Free energy of the ternary alloy on the square lattice

The infinite square lattice has a site at each integer (x,y). Bonds join sites that differ by (1,0) or (0,1). Each site holds an atom a, b or c, at equal chemical potentials. aᵢ is 1 if site i holds a, [ab]ᵢⱼ is 1 if the two sites hold one a and one b, both are otherwise 0, and so on. The Boltzmann weight has a factor (2/3)^([ab]ᵢⱼ) · 2^([ac]ᵢⱼ − [bc]ᵢⱼ) for each bond. Bound κ = lim Z^(1/N), where Z sums these weights on a rectangle of N sites with free boundaries. The free energy per site is −kT ln κ.

Bounds are rounded outwards (lower ones down, upper ones up), and the gaps between them come from the printed numbers.

Let λₙ and μₙ be the growth factors of Z per row on an open strip and on a cylinder, with rows of n sites. Building Z column by column instead uses a matrix S that is symmetric, because the weights are mirror symmetric. Rayleigh's principle for S, with half of a strip as trial vector, gives κ^(n−m) ≥ λₙ/λₘ for odd m < n, and tr Sⁿ gives κⁿ ≤ μₙ for even n (Calkin–Wilf).

Each growth factor is the top eigenvalue of a transfer matrix T. Rows equivalent under spatial symmetry form one class. Entry (i, j) sums the weights of all rows of class j that can follow one of class i.

Strip of 1, on a, b, c: 6T = [6 4 12; 4 6 3; 12 3 6] has the characteristic factor x³ − 18x² − 61x + 510, so λ₁ ≈ 3.2967.
Strip of 2, on aa, ab, ac, bb, bc, cc: 216T = [216 192 1728 96 288 864; 144 208 792 144 252 216; 432 264 2160 72 180 432; 96 192 288 216 108 54; 288 336 720 108 135 108; 864 288 1728 54 108 216] maps (20, 9, 22, 4, 9, 20) to (64320, 29340, 69084, 12900, 28431, 63396), so 69084/22 ≤ 216λ₂ ≤ 29340/9. Numerically, λ₂ ≈ 14.631.
Cylinder of 2, joined both ways round, on aa, ab, ac, bb, bc, cc: 1296T = [1296 768 20736 576 864 5184; 864 832 9504 864 756 1296; 2592 1056 25920 432 540 2592; 576 768 3456 1296 324 324; 1728 1344 8640 648 405 648; 5184 1152 20736 324 324 1296] maps (33, 15, 38, 6, 14, 33) to (1028880, 460680, 1182024, 184860, 436446, 1025568), so 460680/15 ≤ 1296μ₂ ≤ 1028880/33. Numerically, μ₂ ≈ 24.000.

Each eigenvalue lies between a Rayleigh quotient and the largest ratio (Tv)ᵢ/vᵢ of a positive vector (Collatz–Wielandt), and what follows uses those enclosures unrounded, or the exact values. The table takes the best m, and gives the least gap so far in ln κ over the estimated entropy, Δ ≈ 0.59 per site.
n | m | κ ≥ | κ ≤ | gap/Δ | time
2 | 1 | 4.4379 | 4.8990 | 17% | <0.01 s
3 | 1 | 4.5257 | – | 13% | <0.01 s
4 | 3 | 4.6251 | 4.6602 | 1.3% | <0.01 s
5 | 3 | 4.6256 | – | 1.3% | <0.01 s
6 | 5 | 4.6262 | 4.6338 | 0.28% | 0.01 s
7 | 5 | 4.6262 | – | 0.28% | <0.01 s
8 | 7 | 4.6262 | 4.6284 | 0.081% | 0.09 s
9 | 7 | 4.6262 | – | 0.081% | 0.09 s
10 | 9 | 4.62629 | 4.62691 | 0.023% | 0.8 s
11 | 9 | 4.62629 | – | 0.023% | 0.9 s
12 | 11 | 4.62629 | 4.62650 | 0.0077% | 11 s

Parity matters here: μ₃^(1/3) = 4.528 is below κ. The trial vector may also weight the states a, b, c along each side of the strip: (2, 1, 2) lifts √(λ₃/λ₁) from 4.5257 to 4.6175, and (1, 0, 1) lifts √(λ₅/λ₃) from 4.62561 to 4.62594.

Altogether 1.531755 ≤ ln κ ≤ 1.531801. With all weights raised to the powers 1 ∓ 0.02, μ₁₂ gives κ ≤ 4.54069 and κ ≤ 4.71522. As ln κ is convex in that power, chords to κ ≥ 4.62629 bound its slope, the mean log weight per site: 0.933 ≤ ⟨ln w⟩ ≤ 0.953. So the entropy has 0.578 ≤ ln κ − ⟨ln w⟩ ≤ 0.599.